Exactly solvable pieces for the spin-1/2 Heisenberg model on the square-hexagon-dodecagon lattice with the diameters of its hexagons, J = (2/3, 1/3, 1, 1/3)

Spins 1/2 sit on the infinite square-hexagon-dodecagon lattice with the diameters of its hexagons. Its 2D cell has twelve sites (A1 to A12), and A8(0,1) is A8 shifted by (0,1) cells. Each cell's 24 bonds form four symmetry classes:
class 1, J₁ = 2/3: A1–A12, A2–A7, A3–A11, A4–A5, A6–A10, A8–A9 (making dimers)
class 2, J₂ = 1/3: A1–A8(0,1), A2–A4, A3–A6(1,0), A5–A7, A9–A12(0,−1), A10–A11(−1,0) (making dimers)
class 3, J₃ = 1: A1–A2, A3–A7, A4–A10, A5–A9, A6–A8, A11–A12 (making dimers)
class 4, J₄ = 1/3: A1–A3, A2–A11, A4–A8, A5–A6, A7–A12, A9–A10 (diameters, making dimers)
H = Σ J Sᵢ·Sⱼ counts each bond once, with ħ = 1. Bound the ground-state energy per site, e.

Decimal bounds are rounded outwards (lower ones down, upper ones up). Gaps and percentages come from the printed numbers.

Let cₖ be the mean of ⟨S·S⟩ over class k. The classes have 1/2, 1/2, 1/2 and 1/2 bonds per site, so e = (1/3)c₁ + (1/6)c₂ + (1/2)c₃ + (1/6)c₄. An operator inequality on a small piece, averaged over its symmetry copies, constrains c₁, c₂, c₃ and c₄ in any state. Minimizing e under such constraints gives a lower bound. A piece's sites are numbered as listed, and a sum of spins shares its letter with its quantum number.

Single bonds allow −3/4 ≤ c₁, c₂, c₃, c₄ ≤ 1/4, so e ≥ −7/8, with the optimum c = (−3/4, −3/4, −3/4, −3/4).

Stars.
(a) On the two-arm star {A1, A2, A12}, K = S₂+S₃ and T = S₁+K give S₁·K = (1/2)T(T+1) − (1/2)K(K+1) − 3/8, with minimum −1 at (K, T) = (1, 1/2) (next 0 at (0, 1/2), then 1/2 at (1, 3/2)). Its bonds 1–3 (class 1) and 1–2 (class 3) give c₁ + c₃ ≥ −1, which the last optimum's −3/2 violates.
(b) The two-arm star {A1, A2, A8(0,1)} has the levels of (a). Its bonds 1–3 (class 2) and 1–2 (class 3) give c₂ + c₃ ≥ −1, which the last optimum's −3/2 violates.
(c) On the three-arm star {A1, A2, A3, A12}, K = S₂+S₃+S₄ and T = S₁+K give S₁·K = (1/2)T(T+1) − (1/2)K(K+1) − 3/8, with minimum −5/4 at (K, T) = (3/2, 1) (next −3/4 at (1/2, 0), then 1/4 at (1/2, 1)). Its bonds 1–4 (class 1), 1–2 (class 3) and 1–3 (class 4) give c₁ + c₃ + c₄ ≥ −5/4, which the last optimum's −9/4 violates.
By (a), (b) and (c), e = (1/6)(c₁ + c₃) + (1/6)(c₂ + c₃) + (1/6)(c₁ + c₃ + c₄) ≥ −1/6 − 1/6 − 5/24 = −13/24, now at c = (−1/4, −1/4, −3/4, −1/4).

Complete multipartite pieces.
(d) On the square {A1, A7, A2, A3} (opposite corners first), K = S₁+S₂, L = S₃+S₄ and T = K+L give K·L = (1/2)T(T+1) − (1/2)L(L+1) − (1/2)K(K+1), with minimum −2 at (K, L, T) = (1, 1, 0) (next −1 at (1, 1, 1)). Its bonds 2–3 (class 1), 1–3, 2–4 (class 3) and 1–4 (class 4) give c₁ + 2c₃ + c₄ ≥ −2, which the last optimum's −2 just meets.
They gain nothing, as c = (−1/4, −1/4, −3/4, −1/4) still satisfies all 5 inequalities kept for these pieces. The others aren't listed here.

Trial states give upper bounds.
Put A2, A3, A5, A8, A10 and A12 down and A1, A4, A6, A7, A9 and A11 up in every cell. Then 6 of 6, 6 of 6, 6 of 6 and 6 of 6 bonds are antiparallel, so c = (−1/4, −1/4, −1/4, −1/4) and e ≤ −7/24 < −0.2916.
On each antiparallel bond of class 1 or 3, with i up and j down, now apply exp(−2iθ SˣᵢSʸⱼ), and write s = sin θ, u = cos θ. These gates commute, and a partner of spin S shortens a site's mean spin by u^(2S). Summing 2S over a site's partners gives m = 2. With g = uᵐ⁻¹, a gated bond's ⟨S·S⟩ is multiplied by gᵢgⱼ + s(gᵢ + gⱼ), and any other's by u^(2S) for each partner that its ends don't share:
  c₁ = −(1/4)u² − (1/2)su
  c₂ = −(1/4)u⁴
  c₃ = −(1/4)u² − (1/2)su
  c₄ = −(1/4)u⁴
At s = 0.43, c ≈ (−0.3979, −0.1661, −0.3979, −0.1661) and e ≤ −0.3869.
Or isolate the bonds {A1, A2}, {A3, A7}, {A4, A10}, {A5, A9}, {A6, A8} and {A11, A12}, repeated in every cell. Rotation-averaged ground states make all other bonds vanish. So e ≤ (−6 × 3/4)/12 = −3/8 = −0.375.

Each row keeps the pieces above it, except in the last column. Gaps run from the exact fractions above to the −0.3869 of the gated state, relative to its magnitude.
pieces added | inequalities kept for these pieces (the strongest for each left side) | e ≥ | gap | e ≥ from these and single bonds
single bonds | 8 | −0.8750 | 126% | −0.8750
stars | 11 | −0.5417 | 40% | −0.5417
complete multipartite pieces | 5 | −0.5417 | 40% | −0.6250
The last column also rests on:
  2c₁ + 2c₂ ≥ −2, from equal weights on the square {A1, A9(0,1), A12, A8(0,1)} (opposite corners first)
  for complete multipartite pieces, e = (1/6)c₃ + (1/6)(c₁ + 2c₃ + c₄) + (1/12)(2c₁ + 2c₂) ≥ −1/8 − 1/3 − 1/6 = −5/8
Of the inequalities kept in all rows together, eleven aren't printed above, as no bound in the table needs them.

So −0.5417 ≤ e ≤ −0.3869. The gated state leaves slack 0.2042 in (a), 0.4360 in (b) and 0.2881 in (c). Multiplied by 1/6, 1/6 and 1/6, that is 22%, 47% and 31% of the gap of 0.1548. With e ≤ −0.3869, single bonds and the lettered inequalities force c₃ ≤ 0.215.

Varying J₁ alone also uses:
  c₃ + c₄ ≥ −1, from equal weights on the two-arm star {A1, A2, A3}
  c₁ + c₂ + c₃ ≥ −5/4, from equal weights on the three-arm star {A1, A2, A12, A8(0,1)}
The bound is then a broken line:
J₁ | optimal c | e ≥
0 to 1 | (−1/4, −1/4, −3/4, −1/4) | −11/24 − (1/8)J₁
1 to 2 | (−3/4, −1/4, −1/4, −1/4) | −5/24 − (3/8)J₁